Density-matrix bounds for H₂PSH as the P–S bond stretches, (8e, 8o)

The model geometry is Cs, with these bond lengths in Å: P–S 2.13; P–H1, P–H2 1.42; S–H3 1.35. Angles: H1–P–S 97°, H3–S–P 95°. Dihedral: H1–P–S–H3 −133°. From there P–S is set to r = 1.8, 2.13, 2.6, 3.1, 3.6, 4.3 and 5.3 Å, the pieces moving rigidly. At each point H is the Coulomb Hamiltonian of 8 electrons in the 8 natural orbitals of a ¹A′ CASSCF/cc-pVDZ solution, with 13 inner orbitals (10 a′, 3 a″) kept full. This finite model is defined by its integrals in double precision, and its lower bounds say nothing about the continuum.

Orbitals at 2.13 Å (Cs labels; main atomic weights):
1 (a′): σ(P–H); P 3p 44%, H1/H2 1s 37%
2 (a′): σ(P–S, S–H3); S 3p 59%, P 3p 19%
3 (a″): σ(P–H); H1/H2 1s 54%, P 3p 44%
4 (a′): σ(P–S, S–H3); S 3p 47%, H3 1s 22%
5 (a′): σ*(P–S, P–H); H1/H2 1s 23%, P 3p 22%, S 3p 17%
6 (a′): σ*(S–H3); S 3p 43%, H3 1s 37%
7 (a″): σ*(P–H); P 3p 49%, H1/H2 1s 45%
8 (a′): σ*(P–S, P–H, S–H); P 3p 41%, H1/H2 1s 27%

E(r) is H's lowest singlet eigenvalue, in millihartree (mEh) from −740.018 hartree. The correlation energy will mean its depth below the restricted Hartree–Fock solution of H that is reached from Φ, the closed-shell determinant of these orbitals with most weight in that state. How do the lower bounds hold up along this path, and do MP2 or coupled cluster fall below them?

Energy bounds are rounded outwards (lower ones down, upper ones up), and MP2, CCSD and CCSD(T) energies towards E. The bounds' gaps, and the percentages that follow, come from the printed numbers.

⟨H⟩ is linear in the one- and two-electron density matrices (the moments), so its minimum under conditions that every state obeys is a lower bound, here certified in interval arithmetic. The minimizing moments are called the optimum. With annihilators a, occupations n = a†a and their total N, ⟨B†B⟩ ≥ 0 for any linear combination B of monomials aa (D), a†a† (Q) or a†a (G). For aaa (T1) or a†aa (T2), the three-electron terms cancel in ⟨B†B + BB†⟩ ≥ 0. The moments are spin-invariant, and obey the sum rules ⟨X(N − 8)⟩ = ⟨XS_z⟩ = 0 for X = 1 or a†a.

Full CI gives the trial state Ψ (¹A′), which is numerically exact, so the gaps below are the lower bounds' own slack.
r | natural occupations | weight of Φ | correlation energy | E ≤
1.8 Å | 1.99 1.98 1.98 1.97 0.03 0.02 0.02 0.01 | 0.96 | 55.2 | 7.722
2.13 Å | 1.98 1.98 1.98 1.97 0.03 0.02 0.02 0.02 | 0.95 | 61.1 | −61.239
2.6 Å | 1.98 1.98 1.97 1.90 0.10 0.02 0.02 0.02 | 0.92 | 75.2 | −40.725
3.1 Å | 1.98 1.98 1.97 1.71 0.29 0.02 0.02 0.02 | 0.82 | 102 | −7.452
3.6 Å | 1.98 1.97 1.97 1.43 0.57 0.03 0.02 0.02 | 0.69 | 136 | 9.297
4.3 Å | 1.98 1.97 1.97 1.18 0.82 0.03 0.02 0.02 | 0.57 | 176 | 16.019
5.3 Å | 1.98 1.97 1.97 1.04 0.96 0.03 0.02 0.02 | 0.50 | 208 | 17.430

Lower bounds, with each gap as a share of the correlation energy:
r | DQ | DQG | DQG+T1 | DQG+T1+T2
1.8 Å | −68.4 (138%) | 3.35 (7.9%) | 6.943 (1.4%) | 7.695 (0.049%)
2.13 Å | −161.1 (163%) | −65.78 (7.4%) | −61.918 (1.1%) | −61.274 (0.057%)
2.6 Å | −368 (435%) | −45.56 (6.4%) | −41.367 (0.85%) | −40.774 (0.065%)
3.1 Å | −518 (501%) | −12.38 (4.8%) | −8.056 (0.59%) | −7.487 (0.034%)
3.6 Å | −625 (466%) | 5.02 (3.1%) | 8.813 (0.36%) | 9.279 (0.013%)
4.3 Å | −740 (430%) | 12.63 (1.9%) | 15.697 (0.18%) | 16.010 (0.0051%)
5.3 Å | −859 (421%) | 14.45 (1.4%) | 17.200 (0.11%) | 17.426 (0.0019%)
mean seconds | 0.2 | 0.3 | 0.7 | 5.1

Next is the DQG optimum, uncertified. An eigenvalue is the least value of a condition's mean square over B with coefficients of norm 1 (– if above −10⁻⁵).
r | DQG gap | largest difference from Ψ's occupations | T1 eigenvalue | T2 eigenvalue | gap closed by T1
1.8 Å | 4.372 | 0.0026 | −0.0028 | −0.0040 | 82%
2.13 Å | 4.541 | 0.0033 | −0.0038 | −0.0082 | 85%
2.6 Å | 4.835 | 0.0044 | −0.0049 | −0.0089 | 87%
3.1 Å | 4.928 | 0.0041 | −0.0068 | −0.012 | 88%
3.6 Å | 4.277 | 0.016 | −0.0075 | −0.014 | 89%
4.3 Å | 3.389 | 0.020 | −0.0077 | −0.010 | 90%
5.3 Å | 2.98 | 0.011 | −0.0084 | −0.015 | 92%

At 2.13 Å, Ψ has the leading weights |22220000⟩ 0.955, |22020020⟩ 0.0045, |22200200⟩ 0.0045 (digits are occupations of that point's natural orbitals, in order). The DQG optimum violates T2, for example on orbitals 1 [σ(P–H)], 5 [σ*(P–S, P–H)], 7 [σ*(P–H)] and 8 [σ*(P–S, P–H, S–H)]. Take B₁ = a†₅↓a₇↑a₁↑, B₂ = a†₈↓a₇↑a₁↑, B₃ = a†₇↓a₈↑a₁↑ and B₄ = a†₇↓a₅↑a₁↑ (braces are anticommutators).
rounded mean of | Ψ | DQG
{B₁†, B₁} = n₁↑(1−n₅↓)n₇↑ + (1−n₁↑)n₅↓(1−n₇↑) = n₅↓ − n₁↑n₅↓ + n₁↑n₇↑ − n₅↓n₇↑ | 0.0088 | 0.0112
{B₂†, B₂} = n₁↑n₇↑(1−n₈↓) + (1−n₁↑)(1−n₇↑)n₈↓ | 0.0079 | 0.0104
{B₃†, B₃} = n₁↑(1−n₇↓)n₈↑ + (1−n₁↑)n₇↓(1−n₈↑) | 0.0082 | 0.0071
{B₄†, B₄} = n₁↑n₅↑(1−n₇↓) + (1−n₁↑)(1−n₅↑)n₇↓ | 0.0098 | 0.0054
{B₁†, B₂} = −[n₁↑n₇↑ − (1−n₁↑)(1−n₇↑)]a†₈↓a₅↓ = (1 − n₁↑ − n₇↑)a†₈↓a₅↓ | 0.0000 | −0.0004
{B₁†, B₃} = [n₁↑ + (1−n₁↑)]a†₇↑a†₇↓a₈↑a₅↓ = a†₇↑a†₇↓a₈↑a₅↓ | 0.0024 | 0.0023
{B₁†, B₄} = −[n₁↑ + (1−n₁↑)]a†₇↑a†₇↓a₅↓a₅↑ = −a†₇↑a†₇↓a₅↓a₅↑ | −0.0029 | −0.0038
{B₂†, B₃} = −[n₁↑ + (1−n₁↑)]a†₇↑a†₇↓a₈↓a₈↑ = −a†₇↑a†₇↓a₈↓a₈↑ | −0.0032 | −0.0046
{B₂†, B₄} = −[n₁↑ + (1−n₁↑)]a†₇↑a†₇↓a₈↓a₅↑ = −a†₇↑a†₇↓a₈↓a₅↑ | 0.0024 | 0.0023
{B₃†, B₄} = [n₁↑(1−n₇↓) − (1−n₁↑)n₇↓]a†₈↑a₅↑ = (n₁↑ − n₇↓)a†₈↑a₅↑ | 0.0047 | 0.0042
For B = B₁ − B₂ − 2B₃ + 2B₄, the last column gives ⟨B†B + BB†⟩ = 0.0112 + 0.0104 + 4×0.0071 + 4×0.0054 + 2×0.0004 − 4×0.0023 − 4×0.0038 − 4×0.0046 − 4×0.0023 − 8×0.0042 = −0.0132, against 0.0075 in Ψ. Alone, this 4×4 block gives E ≥ −65.64, closing 3.1% of the gap.

That optimum also violates T1, for example on orbitals 1, 3 [σ(P–H)], 5 [σ*(P–S, P–H)], 7 [σ*(P–H)] and 8 [σ*(P–S, P–H, S–H)]. Take B₁ = a₈↑a₇↑a₃↓ and B₂ = a₈↑a₅↑a₁↓.
rounded mean of | Ψ | DQG
{B₁†, B₁} = n₃↓n₇↑n₈↑ + (1−n₃↓)(1−n₇↑)(1−n₈↑) = 1 − n₃↓ − n₇↑ − n₈↑ + n₃↓n₇↑ + n₃↓n₈↑ + n₇↑n₈↑ | 0.0026 | 0.0022
{B₂†, B₂} = n₁↓n₅↑n₈↑ + (1−n₁↓)(1−n₅↑)(1−n₈↑) | 0.0037 | 0.0009
{B₁†, B₂} = [n₈↑ + (1−n₈↑)]a†₃↓a†₇↑a₅↑a₁↓ = a†₃↓a†₇↑a₅↑a₁↓ | −0.0026 | −0.0022
In the last column the cross term's size exceeds the Cauchy–Schwarz limit √(0.0022×0.0009) = 0.0014. For B = B₁ + B₂, ⟨B†B + BB†⟩ = 0.0022 + 0.0009 − 2×0.0022 = −0.0013, against 0.0011 in Ψ. Alone, this 2×2 block gains next to nothing.

At 3.1 Å, where the DQG gap is largest in mEh, Ψ has the leading weights |22220000⟩ 0.822, |22202000⟩ 0.140, |20220200⟩ 0.0091. The DQG optimum violates T2, for example on orbitals 2 [σ(S–H3)], 5 [σ*(P–S)] and 6 [σ*(S–H3)]. For B = a†₅↓a₆↓a₂↑, {B†, B} = n₂↑(1−n₅↓)n₆↓ + (1−n₂↑)n₅↓(1−n₆↓) = n₅↓ − n₂↑n₅↓ + n₂↑n₆↓ − n₅↓n₆↓ has the mean 0.001 in Ψ, but −0.003 in that optimum. Alone, this inequality gives E ≥ −12.22, closing 3.2% of the gap.

That optimum also violates T1, for example on orbitals 2 [σ(S–H3)], 4 [σ(P–S)] and 6 [σ*(S–H3)]. For B = a₆↓a₄↑a₂↑, {B†, B} = n₂↑n₄↑n₆↓ + (1−n₂↑)(1−n₄↑)(1−n₆↓) = 1 − n₂↑ − n₄↑ − n₆↓ + n₂↑n₄↑ + n₂↑n₆↓ + n₄↑n₆↓ has the rounded mean 0.000 in Ψ, but −0.003 in that optimum. Alone, this inequality gives E ≥ −12.23, closing 3.0% of the gap.

At 5.3 Å, Ψ has the leading weights |22220000⟩ 0.500, |22202000⟩ 0.462, |20220200⟩ 0.0061. The DQG optimum violates T1, for example on orbitals 2 [σ(S–H3)], 6 [σ*(S–H3)] and 7 [σ*(P–H)]. Take B₁ = a₇↑a₆↓a₆↑ and B₂ = a₇↑a₂↓a₂↑.
rounded mean of | Ψ | DQG
{B₁†, B₁} = n₆↑n₆↓n₇↑ + (1−n₆↑)(1−n₆↓)(1−n₇↑) = 1 − n₆↑ − n₆↓ − n₇↑ + n₆↑n₆↓ + n₆↑n₇↑ + n₆↓n₇↑ | 0.975 | 0.992
{B₂†, B₂} = n₂↑n₂↓n₇↑ + (1−n₂↑)(1−n₂↓)(1−n₇↑) | 0.024 | 0.007
{B₁†, B₂} = [n₇↑ + (1−n₇↑)]a†₆↑a†₆↓a₂↓a₂↑ = a†₆↑a†₆↓a₂↓a₂↑ | −0.109 | −0.112
In the last column the cross term's size exceeds the Cauchy–Schwarz limit √(0.992×0.007) = 0.083. For B = B₁ + 7B₂, ⟨B†B + BB†⟩ = 0.992 + 49×0.007 − 14×0.112 = −0.233, against 0.625 in Ψ. Alone, this 2×2 block gains next to nothing.

MP2, CCSD (iterated from the CISD amplitudes) and CCSD(T) are floating-point values for the same H, on the restricted Hartree–Fock solution that Φ relaxes to. A value below a lower bound is marked with the first rung that shows it. Unmarked values lie above E.
r | HOMO–LUMO gap (hartree) | MP2 | CCSD | CCSD(T)
1.8 Å | 0.92 | 26.1 | 7.795 | 7.747
2.13 Å | 0.83 | −40.4 | −61.166 | −61.210
2.6 Å | 0.48 | −12.6 | −40.597 | −40.672
3.1 Å | 0.31 | 35.2 | −7.291 | −7.437
3.6 Å | 0.23 | 68.4 | 9.373 | 9.09 < DQG+T1+T2
4.3 Å | 0.16 | 84.0 | 15.888 < DQG+T1+T2 | 15.32 < DQG+T1
5.3 Å | 0.11 | 66.0 | 17.12 < DQG+T1 | 16.27 < DQG+T1
CCSD(T) is below this H's exact energy at 3.6 Å, 4.3 Å and 5.3 Å, at 5.3 Å by at least 17.426 − 16.27 = 1.156 mEh (0.56% of the correlation energy). CCSD is below this H's exact energy at 4.3 Å and 5.3 Å, at 5.3 Å by at least 17.426 − 17.12 = 0.306 mEh (0.15% of the correlation energy).

One point's lower bound and another's upper bound enclose E(5.3 Å) − E(2.13 Å), which the trial energies put at 78.669.
conditions | at least | at most | width over that
DQG | 14.45 − (−61.239) = 75.689 | 17.430 − (−65.78) = 83.21 | 9.6%
DQG+T1 | 17.200 − (−61.239) = 78.439 | 17.430 − (−61.918) = 79.348 | 1.2%
DQG+T1+T2 | 17.426 − (−61.239) = 78.665 | 17.430 − (−61.274) = 78.704 | 0.050%
DQG proves that 2.13 Å is the lowest of these points in this orbital space, whereas DQ cannot rule out 1.8 Å, 2.6 Å, 3.1 Å, 3.6 Å, 4.3 Å or 5.3 Å.